Local energies of the spin-(3/2, ½) Heisenberg bond-alternating chain

Each cell n ∈ ℤ has spins aₙ and bₙ of lengths 3/2 and ½ (ħ = 1), and

H = Σₙ [aₙ·bₙ + 0.5 bₙ·aₙ₊₁].

Bound the ground-state energy per cell, e, by Barta's inequality with Jastrow functions.

Bounds are rounded outwards (lower ones down, upper ones and ⟨H⟩ up). Gaps come from the printed bounds.

Turning every aₙ by π about z leaves no positive off-diagonal element. The ground state is then nonnegative, so for any ψ > 0, e is an average of the local energy Hψ/ψ per cell over configurations, and at least its minimum. For spins of length s and z component m, put ψ = φ Π √binomial(2s, s + m). A step from m to m ± 1 then contributes s ∓ m in place of a square root. A pattern lists the sites in the order a₁, b₁, a₂, … and repeats. Single and double arrows are m = ±½ and ±3/2.

For φ = 1 the local energy is 1.125 on ⇑↑, −3.375 on ⇑↓, −0.375 on ↑↑, −1.875 on ↑↓ and −2.625 on ⇑↓↑↓, and a search of all patterns finds nothing lower than −3.375.

For φ = Πₙ u^((aᶻₙ)²), lowering aᶻₙ and raising bᶻₙ multiplies φ by u^(−2aᶻₙ + 1); lowering bᶻₙ and raising aᶻₙ₊₁, by u^(2aᶻₙ₊₁ + 1) (with the values before the move).

pattern | local energy | at u = 5/3
⇑↑ | 1.125 | 1.1250
⇑↓ | −1.125 − 2.25u⁻² | −1.9350
↑↑ | 0.375 − 0.75u² | −1.7083
↑↓ | −1.875 | −1.8750
⇑↓↑↓ | −1.5 − 1.125u⁻² | −1.9050

Each piece of the local energy depends on at most two consecutive spins, so a configuration is a path through overlapping words, and the lowest is a cycle. The table shows a few, including the lowest from a search of them all, the pattern ⇑↓, so e ≥ −1.935.

For φ = Πₙ u^(2 aᶻₙbᶻₙ) v^(2 bᶻₙaᶻₙ₊₁), lowering aᶻₙ and raising bᶻₙ multiplies φ by u^(2aᶻₙ − 1) v^(−2bᶻₙ₋₁ + 2aᶻₙ₊₁); lowering bᶻₙ and raising aᶻₙ₊₁, by u^(−2aᶻₙ + 2bᶻₙ₊₁) v^(−2aᶻₙ₊₁ − 1).

pattern | local energy | at u = 11/15, v = 7/8
⇑↑ | 1.125 | 1.1250
⇑↓ | −1.125 − 1.5u²v⁴ − 0.75u⁴v² | −1.76392
↑↑ | 0.375 − 0.5u⁻² − 0.25v⁻² | −0.8813
↑↓ | −0.375 − v² − 0.5u² | −1.4095
⇑↓⇓↑ | −0.375 − 1.5u²v⁻⁴ | −1.7511
↑↑↓↓ | 0.125 − u⁻² | −1.7345
↑↓↓↑ | −0.125 − 1.25v⁻² | −1.7577

With words of four spins, the search finds no cycle below the pattern ⇑↓, so e ≥ −1.7640.

A matrix-product state of bond dimension 16 gives e ≤ −1.52572. Each row below optimizes one factor for every product of z components of its type and of even degree. Distances count places in the order above. The factors printed above were simplified, so a row of the same type can do better. A gap is the distance to −1.52572 as a fraction of |e| ≈ 1.52572.

products | factors | e ≥ | gap | some lowest patterns | ⟨H⟩ in ψ | time
one site | 1 | −1.87501 | 23% | ↑↑, ⇓↑ | −0.74999 | 0.01 s
pairs, distance ≤ 1 | 3 | −1.756 | 15% | ⇓↑, ↑↑↓↓, ↑↓↓↑ | −1.479 | 0.02 s
pairs, distance ≤ 2 | 5 | −1.624 | 6.4% | ⇑↓, ⇓↑, ↑↑↓↓ | −1.486 | 0.04 s
pairs, distance ≤ 3 | 7 | −1.620 | 6.2% | ⇑↓, ⇓↑, ↑↑↓↓ | −1.495 | 0.09 s
pairs, distance ≤ 4 | 9 | −1.610 | 5.5% | ⇑↓, ⇓↑, ↑↑↓↓ | not computed | 0.9 s
degree ≤ 4, distance ≤ 2 | 13 | −1.578 | 3.4% | ⇑↓, ↓↑, ⇓↑ | −1.508 | 0.3 s
degree ≤ 4, distance ≤ 3 | 25 | −1.555 | 1.9% | ⇑↓, ⇓↑, ⇑↓↑↓ | −1.5197 | 2 s

So local energies and that state give −1.555 ≤ e ≤ −1.52572. The lower bound comes from the optimized factors of the row “degree ≤ 4, distance ≤ 3”, by a separate certificate that is not printed. For comparison, locally translation-invariant density matrices on eight spins give e ≥ −1.52600 (1 s), a gap of 0.00028, which is 105 times narrower than the 0.02928 of local energies. Altogether, with those density matrices, −1.52600 ≤ e ≤ −1.52572.